Onsager's bound for 46 ions in a round harmonic trap

46 classical point ions move in three dimensions: 10 of kind A (charge q = 1, stiffness s = 1), 6 of kind B (charge q = 1, stiffness s = 4) and 30 of kind C (charge q = 1, stiffness s = 8). A pair at distance r has the energy qq′/r, and the trap gives each particle qsρ²/2, where ρ is its distance from the centre. Enclose the lowest energy E₀.

Bounds are rounded outwards (lower ones down, upper ones up). Percentage gaps come from the printed bounds.

Onsager's idea is to smear each charge over a ball of radius a. By Newton's theorem that can only lower the repulsions, and it adds the self-energy 3q²/(5a). The result is a charged fluid, whose energy is convex in its density, so it can't lie below the fluid's equilibrium.

The fluid. A layer that encloses the charge y balances at ρ³ = y/s, and adds (3/2)(sy²)^(1/3) per unit charge, whose integral is 0.9(sy⁵)^(1/3). Stiffer kinds lie inside, with empty gaps between them.
kind | y | ρ | energy
C | 0 to 30 | 0 to 1.554 | 521.36
B | 30 to 36 | 1.957 to 2.08 | 146.94
A | 36 to 46 | 3.302 to 3.583 | 178.25
The total is 846.55.

Smearing also raises a particle's trap energy by (3/10)qsa². The two costs are least at a³ = q/s, when the ball has the fluid's density, and then total 0.9q²/a. The table uses the unrounded a.
kind | a | cost each | cost in all
A | 1 | 0.9 | 9.00
B | 0.63 | 1.42866 | 8.57
C | 0.5 | 1.8 | 54.00
Subtracting 71.57 gives E₀ ≥ 774.98.

The best of 300 numerical descents gives 774.98 ≤ E₀ ≤ 783.79. Its particles lie at these ρ:
kind | fluid | crystal | 2a | median distance to the nearest particle of any kind
A | 3.30–3.58 | 10 at 3.37–3.39 | 2.00 | 2.23
B | 1.96–2.08 | 6 at 1.96–1.97 | 1.26 | 1.07
C | 0.00–1.55 | 4 at 0.47–0.60, 26 at 1.00–1.29 | 1.00 | 0.82

Overlapping balls account for 1.5% of the gap (uncertified, from unrounded values): 10 BC pairs within 1.13, the closest at 0.97 (under 0.1%) and 96 CC pairs within 1.00, the closest at 0.79 (1.5%). The rest is the smeared crystal's energy above the fluid's. Relative to the correlation energy, 62.76, by which the crystal undercuts the 846.55 of the fluid, the gap is 14%. Other shapes, each at its best size, do no better:
smearing | lower bound | gap
hollow spheres | 771.4 | 20%
Gaussian clouds | 772.5 | 18%
balls of one radius, 0.552 | 771.5 | 20%

By the virial theorem the trap holds a third of E₀, so in any ground state its energy is between 258.32 and 261.27.